Superlattice of three kinds of layer, with ε₁, ε₂, ε₃, ε₄, ε₅, ε₆ and ε₇

An infinite stack has layers of kinds A, B and C. A bracket is 1 if the layers that end at i match it, forwards or backwards, and 0 otherwise, where a dot matches any layer. The energy is the sum over i of w = ε₁[B] + ε₂[AB] + ε₃[AC] + ε₄[BC] + ε₅[A.A] + ε₆[A.C] + ε₇[ABC]. Bound the least energy per layer, E₀, over all sequences, for (ε₁, ε₂, ε₃, ε₄, ε₅, ε₆, ε₇) = (−1, 2, −2, 1, 1, −2, −2), (−1, −2, 1, −1, 2, −2, 1) and (1, −5, 1, 2, 4, 4, 1).

A sequence is a walk v → v′ on 9 states, the last two symbols, and w(x) is the cost of appending x. For any function u, u(v′) − u(v) telescopes, so E₀ ≥ min [w + u(v′) − u(v)] over all steps. Any cycle's mean cost is an upper bound, and the best u reaches the minimum mean cycle.

For (−1, 2, −2, 1, 1, −2, −2), no step is cheaper than appending C to AA, so E₀ ≥ −2 − 2 = −4. Howard's policy iteration chooses one step p from each state, at first the cheapest. It keeps the best cycle, reroutes the states that miss it, and solves u(v) = w − (cycle mean) + u(v′) along p. The next round takes the steps of least w + u(v′). The table gives each round's p, after rerouting, and its u.

v | w(A) | w(B) | w(C) | p₁ | u₁
AA | 1 | 1 | −4 | C | 0
AB | 3 | −1 | −3 | C | 2
AC | −1 | 0 | −2 | C | 1
BA | 0 | 1 | −2 | C | 2
BB | 2 | −1 | 1 | C | 6
BC | −2 | 0 | 0 | A | 2
CA | −2 | 1 | −2 | A | 1
CB | −2 | −1 | 1 | A | 3
CC | −4 | 0 | 0 | A | 0

Round 1: repeating (CCAA) gives E₀ ≤ −3. Take u = u₁. Then no excess Δ = w + u(v′) − u(v) + 3 is negative:

v | u | Δ(A) | Δ(B) | Δ(C)
AA | 0 | 4 | 6 | 0
AB | 2 | 6 | 6 | 0
AC | 1 | 2 | 5 | 0
BA | 2 | 1 | 4 | 0
BB | 6 | 1 | 2 | 0
BC | 2 | 0 | 4 | 1
CA | 1 | 0 | 5 | 1
CB | 3 | 0 | 5 | 3
CC | 0 | 0 | 6 | 3

Δ vanishes along CC → CA → AA → AC → CC, which repeats (AACC), so E₀ = (ε₃ + 2ε₆)/2 = −3. No other cycle ties. A cheapest fault, …(AACC) ACC (AACC)…, pays 1 on CA → AC. Now vary ε₃ alone. As E₀ is concave, certificates at the crossings and limits (not shown) prove the whole table.

a ground state | E₀ | range
(AC) | (1 + 2ε₃)/2 | ε₃ ≤ −11/2
(ACC) | (2ε₃ − 4)/3 | −11/2 ≤ ε₃ ≤ −4
(AACC) | (ε₃ − 4)/2 | −4 ≤ ε₃ ≤ 2
(B) | −1 | ε₃ ≥ 2

For (−1, −2, 1, −1, 2, −2, 1), no step is cheaper than appending B to AA, so E₀ ≥ −1 − 2 = −3.

v | w(A) | w(B) | w(C) | p₁ | u₁
AA | 2 | −3 | −1 | B | −1/2
AB | 0 | −1 | −2 | C | 0
AC | 3 | −2 | −2 | B | −1/2
BA | 0 | −3 | 1 | B | −1/2
BB | −2 | −1 | −1 | A | 0
BC | 1 | −2 | 0 | B | −1/2
CA | −2 | −3 | 1 | B | −1/2
CB | −3 | −1 | −1 | A | −1
CC | −1 | −2 | 0 | B | −1/2

Round 1: repeating (CBAB) gives E₀ ≤ −5/2. Take u = u₁. Then no excess Δ = w + u(v′) − u(v) + 5/2 is negative:

v | u | Δ(A) | Δ(B) | Δ(C)
AA | −1/2 | 9/2 | 0 | 3/2
AB | 0 | 2 | 3/2 | 0
AC | −1/2 | 11/2 | 0 | 1/2
BA | −1/2 | 5/2 | 0 | 7/2
BB | 0 | 0 | 3/2 | 1
BC | −1/2 | 7/2 | 0 | 5/2
CA | −1/2 | 1/2 | 0 | 7/2
CB | −1 | 0 | 5/2 | 2
CC | −1/2 | 3/2 | 0 | 5/2

Δ vanishes along CB → BA → AB → BC → CB, which repeats (ABCB), so E₀ = (ε₁ + ε₂ + ε₄ + ε₆ + ε₇)/2 = −5/2. No other cycle ties. A cheapest fault, …(ABCB) ABBABCB (ABCB)…, pays 3/2 on AB → BB. Now vary ε₅ alone.

a ground state | E₀ | range
(A) | ε₅ | ε₅ ≤ −5
(AB) | (ε₅ − 5)/2 | −5 ≤ ε₅ ≤ 0
(ABCB) | −5/2 | ε₅ ≥ 0

For (1, −5, 1, 2, 4, 4, 1), no step is cheaper than appending A to BB, so E₀ ≥ −5.

v | w(A) | w(B) | w(C) | p₁ | u₁ | p₂ | u₂ | p₃ | u₃
AA | 4 | −4 | 5 | B | −3/2 | B | −4/3 | B | −4/3
AB | −1 | 1 | 7 | A | 0 | B | 0 | B | 0
AC | 5 | 3 | 4 | B | 13/2 | A | 19/3 | B | 17/3
BA | 0 | −4 | 1 | B | −3/2 | B | −4/3 | B | −4/3
BB | −5 | 1 | 2 | A | −4 | A | −11/3 | A | −11/3
BC | 1 | 3 | 0 | A | 2 | A | 7/3 | A | 7/3
CA | 4 | −4 | 1 | B | −3/2 | B | −4/3 | B | −4/3
CB | 0 | 1 | 2 | A | 1 | B | 0 | B | 0
CC | 5 | 3 | 0 | A | 6 | A | 19/3 | B | 17/3

Gaps are relative to the full range of the energy per layer, from the minimum to the maximum mean cycle, 22/3.
Round 1: repeating (AB) gives E₀ ≤ −5/2. The worst step, CB → BB, gives E₀ ≥ 1 − 4 − 1 = −4, a gap of 20%.
Round 2: repeating (BAB) gives E₀ ≤ −8/3. A worst step, AC → CB, gives E₀ ≥ 3 − 19/3 = −10/3, a gap of 9.1%.
Round 3: repeating (BAB) gives E₀ ≤ −8/3. Take u = u₃. Then no excess Δ = w + u(v′) − u(v) + 8/3 is negative:

v | u | Δ(A) | Δ(B) | Δ(C)
AA | −4/3 | 20/3 | 0 | 44/3
AB | 0 | 1/3 | 0 | 12
AC | 17/3 | 2/3 | 0 | 20/3
BA | −4/3 | 8/3 | 0 | 32/3
BB | −11/3 | 0 | 11/3 | 32/3
BC | 7/3 | 0 | 10/3 | 6
CA | −4/3 | 20/3 | 0 | 32/3
CB | 0 | 4/3 | 0 | 7
CC | 17/3 | 2/3 | 0 | 8/3

Δ vanishes along BB → BA → AB → BB, which repeats (ABB), so E₀ = (2ε₁ + 2ε₂)/3 = −8/3. No other cycle ties. A cheapest fault, …(ABB) ABABB (ABB)…, pays 1/3 on AB → BA. Now vary ε₅ alone.

a ground state | E₀ | range
(A) | ε₅ | ε₅ ≤ −9
(AB) | (ε₅ − 9)/2 | −9 ≤ ε₅ ≤ 11/3
(ABB) | −8/3 | ε₅ ≥ 11/3